The hyperfine ground state of a trapped electron with 48 nuclei

A spin 1/2, S₁, has H = Σ A S₁·I (model values, MHz) with 6 × ¹⁹F (I = 1/2, A = 30), 6 × ³⁹K (I = 3/2, A = 12), 12 × ³⁵Cl (I = 3/2, A = 6) and 24 × ¹⁹F (I = 1/2, A = 3). Bound the lowest energy E₀.

Bounds are rounded outwards (lower ones down, upper ones up), term by term in the sums for δ. Errors come from the printed bounds.

E₀ is at least the sum of the minima of H's parts, and for spins a ≤ b a dot product lies between −a(b+1) and ab. Nucleus by nucleus, E₀ ≥ −6×30×(1/2)×(1/2 + 1) − 6×12×(1/2)×(3/2 + 1) − 12×6×(1/2)×(3/2 + 1) − 24×3×(1/2)×(1/2 + 1) = −369.

Call the groups' total spins S₂ to S₅. A star of bonds has no sign problem, so by Perron–Frobenius the ground state has each at its largest size, K = 6×1/2 = 3 for S₂, 6×3/2 = 9 for S₃, 12×3/2 = 18 for S₄ and 24×1/2 = 12 for S₅. Lieb–Mattis gives its total spin, S = |3 + 9 + 18 + 12 − 1/2| = 83/2. The collinear state gives E₀ ≤ −(1/2)×(30×3 + 12×9 + 6×18 + 3×12) = −171, and group by group E₀ ≥ −30×(1/2)×(3 + 1) − 12×(1/2)×(9 + 1) − 6×(1/2)×(18 + 1) − 3×(1/2)×(12 + 1) = −196.5.

Slice the couplings into nested layers, each with one coupling to a sum of spins S(…):
  18 S₁·S₂ ≥ −18×(1/2)×(3 + 1) = −36
  6 S₁·S(2,3) ≥ −6×(1/2)×(12 + 1) = −39
  3 S₁·S(2,3,4) ≥ −3×(1/2)×(30 + 1) = −46.5
  3 S₁·S(2,3,4,5) ≥ −3×(1/2)×(42 + 1) = −64.5
So E₀ ≥ −186.

For spin 1/2 and A > 0 the ground state has every group up and the central spin down, mixed with single flip-flops. Its energy is −ΣAK/2 − δ, where the secular equation reads δ = Σ A²K/(2ΣAK + 2δ − A). Here 2ΣAK = 684 and A²K = 30²×3 = 2700, 12²×9 = 1296, 6²×18 = 648, 3²×12 = 108. The right side falls with δ, so upper and lower bounds alternate, starting from half the largest A:
  δ ≤ 15 gives δ ≥ 2700/684 + 1296/702 + 648/708 + 108/711 ≥ 3.947 + 1.846 + 0.915 + 0.151 = 6.859
  δ ≥ 6.859 gives δ ≤ 2700/667.718 + 1296/685.718 + 648/691.718 + 108/694.718 ≤ 4.044 + 1.89 + 0.937 + 0.156 = 7.027
  δ ≤ 7.027 gives δ ≥ 2700/668.054 + 1296/686.054 + 648/692.054 + 108/695.054 ≥ 4.0415 + 1.889 + 0.9363 + 0.1553 = 7.0221
  δ ≥ 7.0221 gives δ ≤ 2700/668.0442 + 1296/686.0442 + 648/692.0442 + 108/695.0442 ≤ 4.0417 + 1.8891 + 0.9364 + 0.1554 = 7.0226
So E₀ ≥ −(684/4 + 7.0226) = −178.0226, and E₀ ≤ −178.0221.

From above, couple spins of sizes a and b to c (a ⊗ b → c), step by step. In a coupled state Sᵢ acts as gᵢS(X) (projection theorem), with g = 1 at first. Joining X to Y adds the energy G times the product S(X)·S(Y), where G = Σ A gᵢgⱼ over the bonds between them:
  Align S(2,3,4) to 30: g = 1/10 for spin 3, 3/10 for spin 9 and 3/5 for spin 18.
  S₁ with S(2,3,4), 1/2 ⊗ 30 → 59/2: product (899.75 − 0.75 − 930)/2 = −15.5, G = 30×(1/10) + 12×(3/10) + 6×(3/5) = 10.2, energy −158.1; g scales by (0.75 − 15.5)/899.75 = −1/61 and 62/61.
  S(1,2,3,4) with S₅, 59/2 ⊗ 12 → 83/2: product (1763.75 − 899.75 − 156)/2 = 354, G = 3×(−1/61) = −3/61, energy −1062/61.
So E₀ ≤ −158.1 − 1062/61 < −175.50, with S = 83/2.

Diagonalizing 5 states certifies −178.0225 ≤ E₀ ≤ −178.0224 MHz. Measured from the upper end, and relative to the 7.0224 that it gains below the collinear state, the errors are 2720% for nuclei, 263% for groups, 114% for layers, <0.01% for δ's lower bound on E₀ and 36% for the coupled state. At total Sᶻ = 83/2, ⟨Sᶻ⟩ ≈ −0.480 for S₁, 2.988 for S₂, 8.995 for S₃, 17.997 for S₄ and 12.000 for S₅.